¹⁰⁴Sn in the d5/2–g7/2–s1/2–d3/2–h11/2 shell model with a surface delta force, spin 0

¹⁰⁴Sn is modelled as four neutrons outside an inert ¹⁰⁰Sn core, in the finite basis of the orbits 1d5/2, 0g7/2, 2s1/2, 1d3/2 and 0h11/2 at ε = 0, 0.2, 2.4, 2.6 and 3 MeV. They interact only through the surface delta force −4πA δ(Ω₁₂), with all radial integrals set to 1 and A = 0.25 MeV. Bound E, the lowest of the 69 levels with spin I = 0 and either parity.

Bounds are rounded outwards (lower ones down, upper ones up). Gaps come from the printed numbers, and each set of other percentages is rounded to sum to 100%, counting any unlisted rest.

Some diagonal elements of the interaction V, in MeV:
d5/2–d5/2, J = 0, 2, 4: −0.75, −0.17, −0.07
d5/2–g7/2, J = 1…6: 0, −0.06, 0, −0.13, 0, −0.35
d5/2–s1/2, J = 2, 3: −0.30, 0
g7/2–g7/2, J = 0, 2, 4, 6: −1.00, −0.24, −0.12, −0.06
g7/2–s1/2, J = 3, 4: 0, −0.22
s1/2–s1/2, J = 0: −0.25
Between J = 0 pairs in d5/2, g7/2, s1/2, d3/2, h11/2, V ≈ [−0.75, −0.87, −0.43, −0.61, −1.06; −0.87, −1.00, −0.50, −0.71, −1.22; −0.43, −0.50, −0.25, −0.35, −0.61; −0.61, −0.71, −0.35, −0.50, −0.87; −1.06, −1.22, −0.61, −0.87, −1.50].

Average over all determinants of (d5/2)⁴. Pair counts times means of the unrounded V are 6·(−0.150) for d5/2–d5/2. With Σε = 0, this centroid, taken without regard to spin, is −0.90.

H is the sum over 6 pairs of V + (ε₁ + ε₂)/3, whose lowest eigenvalues are at least −3.108 (J = 0⁺), −1.232 (J = 2⁺), −0.599 (J = 4⁺) and −0.356 (J = 6⁺). So E ≥ 6·(−3.108) ≥ −18.65. By Yang's bound one pair state holds at most 4·30/(2·32) = 15/8 pairs, so filling the multiplets gives E ≥ (15/8)·(−3.108) + (33/8)·(−1.232) ≥ −10.91.

Minimizing ⟨H⟩ over two-body density matrices that obey necessary conditions gives a lower bound. Coupled to good angular momentum, the matrix has 160 entries, with ⟨I²⟩ = 0. D, Q and G require ⟨O†O⟩ ≥ 0 for O = aa, a†a† and a†a, and T1 and T2 require ⟨O†O + OO†⟩ ≥ 0 for a†a†a† and a†a†a, in blocks labelled by the rank and parity of O. Where a row's optimum clearly violates a block not yet imposed, one is named.
conditions | blocks, largest size | E ≥ | gap | violated eigenvalue | time
D | 17, 9 | −12.728 | 239% | G(1⁺): −0.37 | 50 ms
DQ | 34, 9 | −12.728 | 239% | G(1⁺): −0.37 | 0.1 s
DG | 37, 14 | −4.424 | 1.1% | T2(1/2⁺): −0.010 | 0.2 s
DQG | 54, 14 | −4.424 | 1.1% | T2(1/2⁺): −0.010 | 0.2 s
+T1 | 81, 37 | −4.424 | 1.1% | T2(1/2⁺): −0.010 | 2 s
+T2 | 112, 118 | −4.391 | 0.11% | – | 30 s
From above, seniority 0 (14 states, 20 ms) gives −4.384 and diagonalization in the better parity sector (1,504 states, 70 ms) gives −4.387. So −4.391 ≤ E ≤ −4.387 MeV, with the lower bound from the +T2 row, whose own certificate isn't printed. Gaps to that upper bound are shares of 3.487 MeV, the trial state's gain below the centroid.

In the trial state, the DQG certificate's squares make up its gap of 0.037 MeV (D 85%, G 15%). Of its 20 G blocks, these matter most. Listed, from unrounded values, are the lowest eigenvalue at the DQ optimum, the MeV lost if the block is dropped, its squares' value in the trial state, and the main transitions in its leading square (where that is well determined).
block | eigenvalue | loss | value | transitions
(1⁺) | −0.37 | 0.83 | <0.001 | –
(3⁺) | −0.37 | 0.28 | <0.001 | 19% d3/2→d3/2, 18% s1/2→g7/2, 15% h11/2→h11/2
(5⁺) | −0.37 | 0.089 | <0.001 | 82% h11/2→h11/2, 9% d5/2→d5/2
(3⁻) | −0.14 | 0.015 | <0.001 | 56% h11/2→d5/2, 36% h11/2→g7/2, 4% d5/2→h11/2
(2⁻) | −0.19 | 0.010 | <0.001 | 91% h11/2→g7/2, 9% g7/2→h11/2
(2⁺) | −0.27 | 0.0052 | <0.001 | 22% d3/2→g7/2, 18% g7/2→d5/2, 17% d3/2→d5/2

The orbits' occupations (uncertified), and the number of pairs in the fullest J = 0 state:
optimum | d5/2 | g7/2 | s1/2 | d3/2 | h11/2 | pairs
DQ | 1.12 | 1.49 | 0.19 | 0.32 | 0.88 | 4.53
DQG | 1.80 | 1.76 | 0.06 | 0.11 | 0.27 | 1.76
+T1 | 1.80 | 1.76 | 0.06 | 0.11 | 0.27 | 1.76
+T2 | 1.77 | 1.78 | 0.06 | 0.11 | 0.27 | 1.77
seniority 0 | 1.76 | 1.79 | 0.06 | 0.11 | 0.27 | 1.77
diagonalization | 1.77 | 1.79 | 0.06 | 0.11 | 0.27 | 1.77

The lowest level of each of these spins, with the same H, has these two lower bounds and upper bound:
I | DQG | +T2 | E ≤
0 | −4.43 | −4.40 | −4.38
2 | −4.37 | −4.30 | −2.68
4 | −4.22 | −4.00 | −2.35
6 | −3.92 | −3.48 | −2.32
8 | −3.33 | −2.70 | −1.00
10 | −2.20 | −1.56 | −0.76
Above the I = 0 level, I = 2 lies at 0.08 to 1.72, I = 4 lies at 0.38 to 2.05 and I = 6 lies at 0.90 to 2.08 MeV, and I = 8 and 10 lie above it too.